Free energy of a sixteen-vertex model on the square lattice

Each edge of the infinite square lattice is empty (0) or carries a bond (1). A vertex has Boltzmann weight 2 with no bond or one bond; 1 with two bonds in line, two bonds at a right angle or three bonds; and is otherwise forbidden. Bound κ = lim Z^(1/N), where Z sums these weights on a rectangle of N vertices, with the outgoing edges free. The free energy per vertex is −kT ln κ.

Bounds are rounded outwards (lower ones down, upper ones up). Gaps and percentages come from the printed numbers.

Let λₙ and μₙ be the growth factors of Z per row on an open strip and on a cylinder, with rows of n vertices. Building Z column by column instead uses a matrix S that is symmetric, because the weights are mirror symmetric. Rayleigh's principle for S, with half of a strip as trial vector, gives κ^(n−m) ≥ λₙ/λₘ for even m < n, and tr Sⁿ gives κⁿ ≤ μₙ for even n (Calkin–Wilf).

Each growth factor is the top eigenvalue of a transfer matrix T, in which a row stands for the n edges that lead to the next. Rows equivalent under spatial symmetry form one class. Entry (i, j) sums the weights of all rows of class j that can follow one of class i. Rows that are forbidden, or that nothing can follow, are left out.

With no vertices a row is one free edge, so λ₀ = 2.
Strip of 1, on 0, 1: T = [7 5; 5 3], so λ₁ = 5 + √29 ≈ 10.385.
Strip of 2, on 00, 01, 11: T = [25 36 13; 18 24 8; 13 16 5] has the characteristic factor x³ − 54x² − 100x + 8, so λ₂ ≈ 55.790.
Cylinder of 2, joined both ways round, on 00, 01, 11: T = [13 18 7; 9 13 4; 7 8 3] has the characteristic factor x² − 28x − 24, so μ₂ = 14 + 2√55 ≈ 28.832.
Strip of 3, on 000, 001, 010, 011, 101, 111: T = [89 128 65 94 46 34; 64 85 47 63 28 21; 65 94 40 58 34 21; 47 63 29 39 21 13; 46 56 34 42 17 13; 34 42 21 26 13 8] maps (28, 19, 19, 13, 13, 9) to (8285, 5672, 5751, 3961, 3882, 2728), so 8285/28 ≤ λ₃ ≤ 3961/13. Numerically, λ₃ ≈ 299.34.
Cylinder of 3, on 000, 001, 011, 111: T = [45 99 72 18; 33 68 48 11; 24 48 31 7; 18 33 21 4] maps (56, 39, 27, 19) to (8667, 6005, 4186, 2938), so 6005/39 ≤ μ₃ ≤ 4186/27. Numerically, μ₃ ≈ 154.47.
Strip of 4, on 0000, 0001, 0010, 0011, 0101, 0110, 0111, 1001, 1011, 1111: T = [317 456 462 334 332 170 246 164 240 89; 228 303 333 223 221 123 165 100 147 55; 231 333 312 226 225 105 152 120 163 55; 167 223 226 153 150 76 102 74 101 34; 166 221 225 150 151 76 102 73 100 34; 170 246 210 152 152 65 94 89 110 34; 123 165 152 102 102 47 63 55 68 21; 164 200 240 148 146 89 110 61 90 34; 120 147 163 101 100 55 68 45 62 21; 89 110 110 68 68 34 42 34 42 13], so λ₄ ≈ 1606.1.
Cylinder of 4, on 0000, 0001, 0011, 0101, 0111, 1111: T = [161 468 344 170 252 47; 117 329 232 115 164 29; 86 232 158 78 106 18; 85 230 156 79 106 18; 63 164 106 53 69 11; 47 116 72 36 44 7] maps (29, 20, 14, 14, 10, 7) to (24074, 16674, 11624, 11541, 8100, 5684), so 8100/10 ≤ μ₄ ≤ 16674/20. Numerically, μ₄ ≈ 828.87.

Each eigenvalue lies between a Rayleigh quotient and the largest ratio (Tv)ᵢ/vᵢ of a positive vector (Collatz–Wielandt), and what follows uses those enclosures unrounded, or the exact values. The table takes the best m, and gives the least gap so far in ln κ over the estimated entropy, Δ ≈ 1.24 per vertex.
n | m | κ ≥ | κ ≤ | gap/Δ | time
1 | 0 | 5.1925 | – | – | <0.01 s
2 | 0 | 5.2815 | 5.3696 | 1.3% | <0.01 s
3 | 2 | 5.3654 | – | 0.063% | <0.01 s
4 | 2 | 5.36552 | 5.36565 | 0.0020% | <0.01 s
5 | 4 | 5.3656390 | – | 0.00017% | <0.01 s
6 | 4 | 5.3656391785 | 5.3656393198 | 2.1×10⁻⁶% | <0.01 s
7 | 6 | 5.3656393164 | – | 5.1×10⁻⁸% | <0.01 s

Parity matters here: λ₂/λ₁ = 5.3721 exceeds κ and μ₃^(1/3) = 5.36554 is below κ. In ln κ, the row n = 4 lies 0.0018% of Δ below the best lower bound and 0.00016% above the best upper one, whereas the naive λ₄^(1/4) = 6.331 lies 13% above the upper.

Altogether 5.3656393164 ≤ κ ≤ 5.3656393198, so 1.68001553327 ≤ ln κ ≤ 1.68001553391. Averaging each vertex weight independently, like Pauling, gives κ ≈ 4 × 20/16 = 5.0000, whose logarithm lies 5.7% of Δ below the lower bound.